Randomly cut springs in a harmonic square bilayer: the zero-point energy

Atoms of mass 1 on the infinite square bilayer (one layer directly above the other) have one displacement x each. A site has 4 in-plane bonds and 1 interlayer bond. A bond costs ½K(x_i − x_j)², with K = 1 (in-plane) and 1 (interlayer). Independently, with probability 1/3, each in-plane bond is removed.
Bound the quantum ground-state energy per atom, e, with ħ = 1.

Bounds and ranges, including those in percent, are rounded outwards (lower ends down, upper ends up). Gaps and other percentages come from the printed bounds.

Let ξ = 1 or 0 be the factor on an in-plane bond's stiffness, so that ξ_k = ⟨ξᵏ⟩ = 2/3 for every k ≥ 1. With D the force-constant matrix in mass-weighted coordinates, e = ½ tr √D per atom. This is 1.08209 to 1.08212 if every ξ = 1, and 0.35355 to 0.35356 if every ξ = 0. It is jointly concave in the ξ's and, as a trace norm, jointly convex in their square roots. By Jensen's inequality, the uniform crystal with ξ = 2/3 gives e ≤ 0.926, and that with ξ = 4/9 = ⟨√ξ⟩² gives e ≥ 0.801. Raising one ξ lowers D^(−1/2), and with it the slope of e in any other, so e is also concave in the probability. Two pure domains thus give e ≥ 2/3 × 1.08209 + 1/3 × 0.35355 ≥ 0.839.

At most μ₀ = 1 mode per atom can have ω > 0. The moments μ_k = tr Dᵏ per atom are sums over closed walks on the springs. Staying on one has the weight K(1/m_i + 1/m_j), and stepping to another at the same atom ±K/m. Using one in-plane bond j times brings a factor ξ_j:
μ₁ = 1 + 4ξ₁ = 11/3
μ₂ = 2 + 8ξ₁ + 8ξ₂ + 12ξ₁² = 18
μ₃ = 4 + 24ξ₁ + 24ξ₂ + 36ξ₁² + 16ξ₃ + 72ξ₁ξ₂ + 24ξ₁³ = 916/9
μ₄ = 8 + 64ξ₁ + 80ξ₂ + 160ξ₁² + 64ξ₃ + 288ξ₁ξ₂ + 96ξ₁³ + 32ξ₄ + 192ξ₁ξ₃ + 108ξ₂² + 312ξ₁²ξ₂ + 32ξ₁⁴ = 50840/81

Now 2e sums ω over the modes, and μ_k sums ω²ᵏ. By Hölder's inequality, e ≤ ½√(μ₀μ₁) ≤ 0.9575 and e ≥ ½√(μ₁³/μ₂) ≥ 0.8274. Polynomials that are nonnegative for ω ≥ 0 and have no odd power beyond ω, summed over the modes, do better:
(ω − 1.5)²(ω − 2.5)²(ω² + 8ω + 19.75) = ω⁶ − 20.75ω⁴ + 238.1875ω² − 480ω + 277.734375 ≥ 0, so 960e ≤ 277.734375μ₀ + 238.1875μ₁ − 20.75μ₂ + μ₃, or e ≤ 0.9161.
ω(ω − 2)²(ω − 2.5)²(404ω³ + 3636ω² + 11821ω + 14580) = 404ω⁸ − 8682ω⁶ + 72845.25ω⁴ − 360575ω² + 364500ω ≥ 0, so 729000e ≥ 360575μ₁ − 72845.25μ₂ + 8682μ₃ − 404μ₄, or e ≥ 0.8792.

Such polynomials with n double roots need the moments up to μ_2n, and the best roots are Gauss nodes. The moments are exact, from an expansion in the fluctuations of ξ with the listed number of terms.
n | μ_2n/μ_(2n−1) | terms | e ≥ | e ≤ | gap/upper bound | seconds from n − 1 to n
2 | 6.17 | 132 | 0.883 | 0.916 | 3.6% | 0.003
3 | 6.84 | 1092 | 0.8965 | 0.9091 | 1.4% | 0.006
4 | 7.25 | 8607 | 0.9011 | 0.9073 | 0.68% | 0.03
5 | 7.53 | 66089 | 0.9032 | 0.9066 | 0.38% | 0.3
6 | 7.73 | 499242 | 0.90418 | 0.90625 | 0.23% | 2
7 | 7.88 | 3729358 | 0.90471 | 0.90607 | 0.15% | 25
In all, 0.90471 ≤ e ≤ 0.90607.

The random mixture lies 7.7% to 8.0% above two pure domains. At other probabilities, with n = 6:
probability | μ₁ | μ₂ | e ≥ | e ≤ | excess over domains
0.1 | 4.6 | 26.12 | 1.03132 | 1.03264 | 2.1% to 2.4%
0.25 | 4 | 20.75 | 0.95155 | 0.95325 | 5.7% to 6.0%
0.5 | 3 | 13 | 0.8008 | 0.8045 | 11.5% to 12.1%
0.75 | 2 | 6.75 | 0.6118 | 0.6226 | 14.2% to 16.3%
0.9 | 1.4 | 3.72 | 0.46679 | 0.46858 | 9.4% to 9.9%